Weighted clusters for a compass-type model on the J₁–J₂–J₃ honeycomb lattice, K = (1, 0.5, 1)

Spins 1/2 with Pauli matrices σ = (X, Y, Z) sit on the infinite J₁–J₂–J₃ honeycomb lattice. Its 2D cell has two sites (A1, A2), and A2(−1,0) is A2 shifted by (−1,0) cells. Each cell's twelve bonds form three symmetry classes:
class 1, K₁ = 1: x-bonds A1–A2, A1–A2(−1,0), A1–A2(0,−1) (first neighbours, making a connected net)
class 2, K₂ = 0.5: y-bonds A1–A1(1,0), A1–A1(0,1), A1–A1(1,−1); z-bonds A2–A2(1,0), A2–A2(0,1), A2–A2(1,−1) (second neighbours, making separate nets)
class 3, K₃ = 1: x-bonds A1–A2(1,−1), A1–A2(−1,1), A1–A2(−1,−1) (third neighbours, making separate nets)
H = Σ K σᵞᵢσᵞⱼ counts each bond once. Here γ is the bond's own axis. Bound the ground-state energy per site, e.

Bounds are rounded outwards (lower ones down, upper ones up). Gaps and percentages come from the printed numbers.

Let k₁, k₂, k₃ be the means of ⟨σᵞσᵞ⟩ over each class. Then e = 1.5 k₁ + 1.5 k₂ + 1.5 k₃. A symmetry that permutes the bonds' axes permutes X, Y and Z with them, by a rotation that includes time reversal if the permutation is odd. A site's half of its bonds splits by axis into anticommuting sums, with norms (3, 1.5) at A1. Their squares add, so e ≥ −√(3² + 1.5²) ≥ −3.3542.

Any state bounds e from above. These repeat a unit along the given cell vectors, perhaps with commuting or disjoint gates on top, so that interval arithmetic can evaluate them on the infinite lattice.
optimized unit | repeated by | e ≤
two unentangled spins | (1,0) (0,1) | −3 + 10⁻⁶
two spins with 12 commuting gates exp(−iθSᶻSᶻ), one a bond, in local axes | (1,0) (0,1) | −3.0287
one 16-site cluster | (3,−2) (1,2) | −3.0172
one 16-site cluster joined by four 4-site gates | (3,−2) (1,2) | −3.0202

For Anderson's cluster bound, spread one cell's total couplings, 3 for k₁, 3 for k₂ and 3 for k₃, over the matching terms in a cluster, to make an operator W. Averaged over its symmetry copies, ⟨W⟩ = 2e in the ground state, so e ≥ λ/2 for its lowest eigenvalue λ. The weights can be tuned, and other terms added with weights that cancel over equivalent places, since neither changes that average. These are six of 50 clusters tried with tuned weights, each the best trade-off of bound and simplicity in its size range, except IV, picked as a weaker contrast:
I, a triangle with two of its 16 neighbours: A1, A2, A1(1,0), A2(0,1), A2(−1,1)
II, a 5-site simplex with two of its 19 neighbours: A1, A2, A1(1,0), A2(0,−1), A2(1,−1), A1(0,1), A2(1,−2)
III, a class-2 triangle with six of its 21 neighbours: A1, A1(1,0), A1(1,−1), A2, A2(0,−1), A2(1,−1), A1(0,1), A1(0,−1), A1(2,−1)
IV, a class-2 triangle with six of its 19 neighbours: A1, A1(1,0), A1(0,1), A2(1,0), A2(−1,0), A2(0,1), A2(0,−1), A2(1,−1), A2(−1,1)
V, a square with six of its 24 neighbours: A1, A1(1,0), A2(0,1), A2(−1,1), A2, A1(0,1), A2(1,0), A2(−1,0), A1(1,1), A1(−1,1)
VI, A1 with its twelve neighbours: A1, A2, A2(−1,0), A2(0,−1), A2(1,−1), A2(−1,1), A2(−1,−1), A1(1,0), A1(−1,0), A1(0,1), A1(0,−1), A1(1,−1), A1(−1,1)

The table has certified lower bounds on e, with the number of free weights in brackets. The gap is from a row's best bound to the best trial state's energy, relative to that energy's magnitude, 3.0287.
cluster | sites | bonds by class | equal weights | tuned weights | added pair terms | added four-site terms | gap | seconds
I | 5 | 2+4+2 | −3.1157 | −3.1131 (2) | −3.0839 (9) | −3.0839 (14) | 1.8% | 0.1
II | 7 | 5+8+2 | −3.0793 | −3.0704 (6) | −3.0549 (25) | −3.0547 (131) | 0.86% | 1
III | 9 | 9+12+3 | −3.0663 | −3.0578 (3) | −3.0426 (12) | −3.0425 (54) | 0.46% | 4
IV | 9 | 6+9+6 | −3.1044 | −3.0886 (2) | −3.0756 (9) | −3.0749 (19) | 1.5% | 0.9
V | 10 | 11+14+6 | −3.0598 | −3.0468 (7) | −3.0425 (23) | not run | 0.46% | 1
VI | 13 | 15+21+9 | −3.0514 | −3.0376 (7) | −3.0319 (34) | not run | 0.11% | 39
On VI, tuned weights close 61% of the gap from −3.0514 and added pair terms 25%. The 7 sites of II beat the 9 of IV by 0.0202.

Number the sites of V from 1 to 10. Each row's terms share its weight evenly.
for | terms | equal weight | mean in a ground state of that W | tuned weight
k₁ | 1–5, 2–5, 3–6, 4–6 | 12/11 | −0.980 | 2.5
k₁ | 1–8, 2–7, 3–9, 4–10 | 12/11 | −0.981 | −0.8
k₁ | 5–6 | 3/11 | −0.982 | 2.3
k₁ | 7–9, 8–10 | 6/11 | −0.986 | −1
k₂ | 1–2, 3–4 | 3/7 | −0.097 | 0.1
k₂ | 1–6, 2–6, 3–5, 4–5 | 6/7 | −0.057 | 1.5
k₂ | 1–10, 2–9, 3–7, 4–8 | 6/7 | −0.096 | 0.2
k₂ | 5–7, 5–8, 6–9, 6–10 | 6/7 | −0.068 | 1.2
k₃ | 1–4, 2–3 | 1 | −0.977 | −0.4
k₃ | 5–9, 5–10, 6–7, 6–8 | 2 | −0.984 | 3.4
Equal weights let k₂ be −0.097 on 1–2 but −0.057 on the equivalent 1–6. Tuning gives these two terms the weights 0.050 and 0.38, and both means become −0.062 in a mixture of the tuned W's lowest states. With these rounded weights, interval Cholesky factorization proves W ≥ −6.0940, so e ≥ −3.0470. The table's −3.0468 comes from a separate certificate, with the weights tuned to seven decimals.

That optimum still tells apart operators that the lattice makes equivalent. Added terms equalize the set below, the best of up to four tried, using three of the 16 further free weights.
added terms | mean beforehand | weight
Y₃Y₄, Z₁Z₂ | 0.059 | −0.454
Y₄Y₅, Y₃Y₅, Z₁Z₆, Z₂Z₆ | 0.066 | 1.666
Y₃Y₇, Y₄Y₈, Z₂Z₉, Z₁Z₁₀ | 0.066 | −0.422
Y₅Y₇, Y₅Y₈, Z₆Z₉, Z₆Z₁₀ | 0.059 | −0.79
The ten earlier weights are now 2.157, −0.981, 2.581, −0.757, −0.203, 2.977, −0.165, 0.391, 0.351, 2.649. With this rounding, W ≥ −6.0857, so e ≥ −3.0429, a gain of 0.0041. The table's −3.0425 comes from a separate certificate, with all 23 free weights tuned to seven decimals.

The best lower bound is the table's entry for VI with added pair terms, whose certificate isn't printed. So −3.0319 ≤ e ≤ −3.0287, which is 0.0287 to 0.0319 below the unentangled state's −3. Diagonalizing 16 sites with periods (3,−2) (1,2) gives an uncertified −3.0271, which the upper bound rules out for the infinite lattice.
uncertified mean | optimum of cluster VI | best trial state | difference × coefficient in e
k₁ | −0.9892 | −0.9912 | −0.0030
k₂ | −0.0429 | −0.0368 | 0.0092
k₃ | −0.9892 | −0.9912 | −0.0030
The last column adds up to 0.0032, which is cluster VI's gap.

Retuning cluster V, without added terms, at other values of K₃ gives these bounds, beside its uncertified means:
K₃ | e ≥ | k₁ | k₂ | k₃
0.25 | −1.9493 | −0.96 | −0.10 | −0.96
0.5 | −2.3121 | −0.97 | −0.08 | −0.97
0.75 | −2.6784 | −0.98 | −0.07 | −0.98
1.25 | −3.4166 | −0.99 | −0.06 | −0.99
1.5 | −3.7875 | −0.99 | −0.05 | −0.99
2 | −4.5313 | −0.99 | −0.04 | −0.99
Used as a trial state at another K₃, the original ground state has energy e + (1.5 k₃)(K₃ − 1), which can't be below that row's bound. Since e ≤ −3.0287, K₃ = 0.25 gives k₃ ≤ (−1.9493 + 3.0287)/(−1.125) ≤ −0.959.